A two-dimensional donor in a magnetic field, with a flux line: moment bounds

In effective atomic units H = ½(p + A)² − 1/r in the continuum plane, with A_φ = 0.25r + (1/3)/r and no spin. Enclose E, the lowest level that goes as e^(imφ) with m = −2 and vanishes at the origin.

Bounds are rounded outwards (lower ones down, upper ones up). Gaps and percentages come from the printed numbers.

The radial potential is (25/18)/r² − 1/r − 5/12 + 0.03125r². Without the charge, the lowest radial function is g = r^(5/3) exp(−0.125r²), at 0.25. Write E = 0.25 − b. Then b > 0, and dropping the r² term gives b ≤ 392/507.

The true radial function ψ is positive, so μⱼ = ∫rʲgψ dr are moments of a positive measure. Testing the equation against rʲg gives (b + 0.25j)μⱼ₊₁ = μⱼ + ½j(j + 10/3)μⱼ₋₁. From μ₀ = 1,
  μ₁ = 1/b
  μ₂ = (μ₁ + (13/6)μ₀)/(b + 0.25) = (12 + 26b)/[3b(1 + 4b)]
  μ₃ = (μ₂ + (16/3)μ₁)/(b + 0.5) = (56 + 180b)/[3b(1 + 4b)(1 + 2b)]
  μ₄ = (μ₃ + (19/2)μ₂)/(b + 0.75) = (680 + 2620b + 1976b²)/[3b(1 + 4b)(1 + 2b)(3 + 4b)]
  μ₅ = (μ₄ + (44/3)μ₃)/(b + 1) = (9432 + 41476b + 37608b²)/[9b(1 + 4b)(1 + 2b)(3 + 4b)(1 + b)]
  μ₆ = (μ₅ + (125/6)μ₄)/(b + 1.25) = (207728 + 990904b + 1299432b² + 494000b³)/[9b(1 + 4b)(1 + 2b)(3 + 4b)(1 + b)(5 + 4b)]

So every Hankel determinant of the moments is positive. Each is cleared of positive factors here, and solved within the interval left so far.
  μ₀μ₂ − μ₁²: −3 + 26b² > 0, so b ≥ 0.33968.
  μ₁μ₃ − μ₂²: 6 + 75b + 59b² − 338b³ > 0, so b ≤ 0.59647.
  3×3, from μ₀ to μ₄: 198 + 981b − 8292b² − 44652b³ + 9808b⁴ + 255376b⁵ + 237952b⁶ > 0, so b ≥ 0.38789.
  3×3, from μ₁ to μ₅: 36 + 32004b + 392631b² + 1369167b³ − 5960b⁴ − 8404868b⁵ − 14787560b⁶ − 7625280b⁷ > 0, so b ≤ 0.40324.
  4×4, from μ₀ to μ₆: 2255148 + 51820020b + 477401931b² + 1997745336b³ + 1208396160b⁴ − 22837176576b⁵ − 87847688624b⁶ − 83927022848b⁷ + 232333020800b⁸ + 778136510464b⁹ + 958575860480b¹⁰ + 559353413632b¹¹ + 127892537344b¹² > 0, so b ≥ 0.39402.

To illustrate, take b a little off the final result. At b = 0.392, μ₁ to μ₆ are 2.551020, 7.348422, 23.49088, 81.69955, 306.2015 and 1223.067, and the matrix from μ₀ has pivots 1.00, 0.841, 0.921 and −17. At b = 0.398, μ₁ to μ₇ are 2.512563, 7.221033, 22.96366, 79.75913, 297.9682, 1189.088 and 5022.232, and the matrix from μ₁ has pivots 2.51, 2.21, 2.41 and −76. So both are excluded.

Exact root isolation continues this, with abs(b) taken at the last upper bound:
last moment | degree in b | b ≥ | b ≤ | gap/abs(b) | seconds
μ₂ | 2 | 0.33 | 0.78 | 1.1 | <0.001
μ₃ | 3 | 0.33 | 0.60 | 0.68 | 0.001
μ₄ | 6 | 0.38 | 0.60 | 0.56 | 0.003
μ₅ | 7 | 0.387 | 0.404 | 0.043 | 0.003
μ₆ | 12 | 0.3940 | 0.4033 | 0.024 | 0.006
μ₇ | 14 | 0.3940 | 0.3953 | 0.0033 | 0.007
μ₈ | 20 | 0.39464 | 0.39527 | 0.0016 | 0.01
μ₉ | 22 | 0.39464 | 0.39475 | 2.8e-4 | 0.01
μ₁₀ | 30 | 0.394703 | 0.394750 | 1.2e-4 | 0.03
μ₁₁ | 33 | 0.3947037 | 0.3947120 | 2.1e-5 | 0.04
μ₁₂ | 42 | 0.3947085 | 0.3947120 | 8.9e-6 | 0.1
μ₁₃ | 45 | 0.39470851 | 0.39470918 | 1.7e-6 | 0.1
μ₁₄ | 56 | 0.39470891 | 0.39470918 | 6.8e-7 | 0.2
So −0.14470918 ≤ E ≤ −0.14470891. First-order theory gives b ≈ √0.25·Γ(13/6)/Γ(8/3) ≈ 0.3597, which understates the binding by 8.9%.